A sum of squares for a multi-spin Ising model in a transverse field on an infinite decorated chain of four sites per cell

Each site has a spin ½ with Pauli matrices X, Y, Z, and a string is a product of these. H is the sum of h over all shifts of the site numbers by multiples of 4. Enclose the ground-state energy per cell, e₀, for
  (a) h = Z₁Z₃Z₅Z₆ + Z₁Z₄Z₅Z₈ − 4X₁ − X₂ − 4X₃ − 4X₄
  (b) h = −2Z₁Z₃Z₅Z₆ − 2Z₁Z₄Z₅Z₈ − X₁ − X₂ − X₃ − X₄

Bounds are rounded outwards (lower ones down, upper ones up). Unless stated otherwise, percentages come from the rounded numbers as printed.

(a) Giving each term its own lowest eigenvalue, e₀ ≥ −15. The aim is to write the energy as a constant plus squares A†A, whose means cannot be negative. H is unchanged by shifts. Average the ground state over them, and write ≃ between operators that then have equal means. In A†A, two strings with real coefficients leave a cross term only if they commute, and a relative factor i reverses that. Take
  A₁ = 8 + Z₁Z₄Z₅Z₈ − 4X₁ − 4X₈
    A₁² = 97 + 16Z₁Z₄Z₅Z₈ − 64X₁ − 64X₈ + 32X₁X₈ ≃ 97 + 16Z₁Z₄Z₅Z₈ − 64X₁ − 64X₄ + 32X₁X₈
  A₂ = 5 + Z₁Z₃Z₅Z₆ − 4X₃ − X₆
    A₂² = 43 + 10Z₁Z₃Z₅Z₆ − 40X₃ − 10X₆ + 8X₃X₆ ≃ 43 + 10Z₁Z₃Z₅Z₆ − 40X₃ − 10X₂ + 8X₃X₆
Let W = 5A₁² + 8A₂², and compare it with the energy term by term:
operator | coefficient in W | in 80h
Z₁Z₃Z₅Z₆ | 8·10 = 80 | 80
Z₁Z₄Z₅Z₈ | 5·16 = 80 | 80
X₁ | 5·(−64) = −320 | −320
X₂ | 8·(−10) = −80 | −80
X₃ | 8·(−40) = −320 | −320
X₄ | 5·(−64) = −320 | −320
X₁X₈ | 5·32 = 160 | 0
X₃X₆ | 8·8 = 64 | 0
1 | 5·97 + 8·43 = 829 | 0
So 80h ≃ W − 829 − 160X₁X₈ − 64X₃X₆. As ⟨W⟩ ≥ 0 and no string's mean exceeds 1 in size, e₀ ≥ (−829 − 160 − 64)/80 = −13.1625.

For an upper bound, take the state with X₁ = X₂ = X₃ = X₄ = 1, repeated every four sites. Only products of the fixed strings have nonzero means, so ⟨Z₁Z₃Z₅Z₆⟩ = ⟨Z₁Z₄Z₅Z₈⟩ = 0. This gives ⟨h⟩ = −4 − 1 − 4 − 4 = −13.

Hence −13.1625 ≤ e₀ ≤ −13, a gap of 1.3% of the trial energy's depth below the spectrum's mean (at 0). A ring of 12 sites gives −13.068 (uncertified). Of the unrounded lower bound's slack in that ring, in shares rounded to add up, the squares in turn hold 40%, 40%, and the leftover terms 20%.

(b) Term by term, e₀ ≥ −8. Average as before. Take
  A₁ = 3 − 2Z₁Z₃Z₅Z₆ − X₃ − X₆
    A₁² = 15 − 12Z₁Z₃Z₅Z₆ − 6X₃ − 6X₆ + 2X₃X₆ ≃ 15 − 12Z₁Z₃Z₅Z₆ − 6X₃ − 6X₂ + 2X₃X₆
  A₂ = 2 − 3Z₁Z₄Z₅Z₈ + iZ₁Y₄Z₅Z₈ + iZ₁Z₄Y₅Z₈
    A₂†A₂ = 15 − 12Z₁Z₄Z₅Z₈ − 6X₄ − 6X₅ + 2X₄X₅ ≃ 15 − 12Z₁Z₄Z₅Z₈ − 6X₄ − 6X₁ + 2X₄X₅
  A₃ = Z₁Y₄Z₅Z₈ − Z₁Z₄Y₅Z₈
    A₃² = 2 − 2X₄X₅
Let W = A₁² + A₂†A₂ + A₃²:
operator | in W | in 6h
Z₁Z₃Z₅Z₆ | −12 | −12
Z₁Z₄Z₅Z₈ | −12 | −12
X₁ | −6 | −6
X₂ | −6 | −6
X₃ | −6 | −6
X₄ | −6 | −6
X₃X₆ | 2 | 0
X₄X₅ | 2 − 2 = 0 | 0
1 | 15 + 15 + 2 = 32 | 0
So 6h ≃ W − 32 − 2X₃X₆. Thus e₀ ≥ (−32 − 2)/6 = −17/3 ≥ −5.6667.

For an upper bound, take these blocks side by side (unnormalized, with Z = 1 on ↑), repeated every four sites:
  5|↑↑⟩ + 2|↑↓⟩ + 2|↓↑⟩ + 5|↓↓⟩ on sites 3 and 6, with ⟨X₃⟩ = ⟨X₆⟩ = 20/29, ⟨Z₃Z₆⟩ = 21/29
  |↑↑⟩ + 7|↑↓⟩ + |↓↓⟩ on sites 4 and 5, with ⟨X₄⟩ = ⟨X₅⟩ = 14/51, ⟨Z₄⟩ = 49/51, ⟨Z₅⟩ = −49/51, ⟨Z₄Z₅⟩ = −47/51
A term's mean is the product of its parts' means in the blocks. This gives ⟨h⟩ = −2·(−49/51)·(21/29)·(−49/51) − 2·(−49/51)·(−47/51)·(49/51) − 14/51 − 20/29 − 20/29 − 14/51 ≤ −4.9666.

Hence −5.6667 ≤ e₀ ≤ −4.9666, a gap of 14% of the trial energy's depth below the spectrum's mean (at 0). A ring of 12 sites gives −5.286. The squares hold 16%, 33%, 51%, and the leftover terms 0%.